Certifying the spin gap of a heptagonal bipyramid in the Hubbard model

The nine sites have one orbital each, and the 21 bonds are 1–2–…–8, 1–7, 1–8, 1–9, 2–8, 2–9, 3–8, 3–9, 4–8, 4–9, 5–8, 5–9, 6–8, 6–9 and 7–9. The Hamiltonian is H = −t Σ hᵢⱼ + U Σ nᵢ↑nᵢ↓, where hᵢⱼ = Σσ (c†ᵢσ cⱼσ + h.c.) hops along a bond. Here t = 1 and U = 4, so energies are in units of t.

For five electrons in this finite lattice model, E(S) is the lowest energy with total spin S. Which spin lies lowest, and by how much?

Bounds are rounded outwards (lower ones down, upper ones up). Gaps and percentages come from the rounded numbers.

The one-electron levels are −4.873, −1.247 (twice), 0, 0.445 (twice), 1.802 (twice) and 2.873, so five free electrons leave an open shell, with three in the two orbitals at −1.247.

S | multiplets | free electrons | E(S) ≤ (numerical eigenvector)
1/2 | 1,890 | −13.49 | −11.602
3/2 | 1,008 | −12.24 | −10.724
5/2 | 126 | −6.92 | −6.921

The trial states suggest Δ = E(3/2) − E(1/2) ≈ 0.878, but a positive lower bound on Δ needs a lower bound on E(3/2) above −11.602. We minimize ⟨H⟩ over moments for which ⟨A†B⟩ is a positive semidefinite matrix, and verify the dual solution in interval arithmetic. The sector enters as ⟨A†Z⟩ = 0 for Z = Σnᵢ − 5 and the total Sᶻ − S and S⁺, which annihilate a multiplet's top state. Operators that lead to an impossible sector are set to annihilate the state. Moments are averaged over the 28 permutations of the sites that preserve H. Rung 0 draws A and B from 1, cᵢσ, nᵢ, nᵢ↑nᵢ↓, cᵢ↑cᵢ↓ and the spins Sᵢ, and each later rung adds a family, all together with adjoints, spin-rotated images and i ↔ j.

rung | added | moments | seconds | E(1/2) ≥ | E(3/2) ≥ | Δ ≥ | Δ ≤
0 | – | 59 and 59 | 0.09 | −13.487 | −12.240 | −0.638 | 2.763
1 | nᵢ↓cᵢ↑ on the 9 sites | 81 and 81 | 0.1 | −12.432 | −11.035 | 0.567 | 1.708
2 | Sᶻᵢcⱼ↑ + S⁻ᵢcⱼ↓ on the 21 bonds | 225 and 225 | 0.6 | −12.008 | −10.909 | 0.693 | 1.284
3 | Sᶻᵢcₖ↑ + S⁻ᵢcₖ↓ on the 15 pairs i, k two bonds apart | 430 and 430 | 2.2 | −11.824 | −10.793 | 0.809 | 1.100
4 | c†ⱼ↓cᵢ↑cᵢ↓ on the 21 bonds | 695 and 695 | 3.7 | −11.809 | −10.774 | 0.828 | 1.085
5 | c†c and cc on all 36 pairs (the D, Q and G conditions) | 860 and 860 | 9.2 | −11.689 | −10.725 | 0.877 | 0.965
6 | nᵢcⱼ↑ on the 21 bonds | 1175 and 1175 | 18 | −11.679 | −10.725 | 0.877 | 0.955

Rung 1 is the first to prove Δ > 0, and the last bracket is 8.9% as wide as the expected gap. For the other spins, a certified diagonalization gives E(5/2) ≥ −6.922. So the ground state is a doublet, and these bounds put every other spin at least 0.877 higher. Here the sectors are small enough for verified Cholesky factorizations of H − E. With the numerical eigenvectors they give −11.6025 ≤ E(1/2) ≤ −11.6024 and −10.7241 ≤ E(3/2) ≤ −10.7240, so 0.8783 ≤ Δ ≤ 0.8785. The differences of each rung's two lower bounds, 1.397, 1.099, 1.031, 1.035, 0.964 and 0.954 from rung 1 on, are only estimates. At rung 6, a rotation-invariant mixture with only ⟨S²⟩ ≥ 15/4 has 538 moments and gives E(3/2) ≥ −10.835, a loss of 0.110. Keeping Sᶻ = 3/2 but dropping the condition on S⁺ gives −10.725, with no loss at these digits.

Some uncertified moments at rung 6, beside the symmetry-averaged trial states', are:

moment | S = 1/2, optimum | S = 1/2, trial | S = 3/2, optimum | S = 3/2, trial
⟨Sᶻ₁⟩ | 0.073 | 0.073 | 0.140 | 0.140
⟨Sᶻ₈⟩ | −0.006 | −0.007 | 0.261 | 0.261
⟨h₁₂⟩ | 0.817 | 0.820 | 0.724 | 0.724
⟨h₁₈⟩ | 0.506 | 0.508 | 0.484 | 0.484
electrons per orbital at −4.873 | 1.947 | 1.952 | 1.944 | 1.944
electrons per orbital at −1.247 | 1.417 | 1.423 | 0.994 | 0.994
electrons per orbital at 0.000 | 0.014 | 0.010 | 1.000 | 1.000
electrons per orbital at 0.445 | 0.061 | 0.052 | 0.014 | 0.014
electrons per orbital at 1.802 | 0.038 | 0.040 | 0.009 | 0.009

For other values of U the first rungs give these lower bounds on Δ.

U | E(1/2) ≤ | E(3/2) ≤ | difference | rung 1 | rung 2 | rung 3 | rung 4 | rung 5 | rung 6
−8 | −23.076 | −17.789 | 5.287 | 4.731 | 4.862 | 5.049 | 5.108 | 5.285 | 5.285
−2 | −15.120 | −13.338 | 1.782 | 1.705 | 1.733 | 1.764 | 1.770 | 1.781 | 1.781
1 | −12.868 | −11.778 | 1.090 | 1.066 | 1.077 | 1.085 | 1.086 | 1.089 | 1.089
2 | −12.360 | −11.375 | 0.985 | 0.896 | 0.937 | 0.968 | 0.973 | 0.984 | 0.984
8 | −10.705 | −9.956 | 0.749 | 0.045 | 0.330 | 0.539 | 0.580 | 0.737 | 0.741
16 | −9.904 | −9.329 | 0.575 | −0.401 | 0.005 | 0.265 | 0.312 | 0.551 | 0.558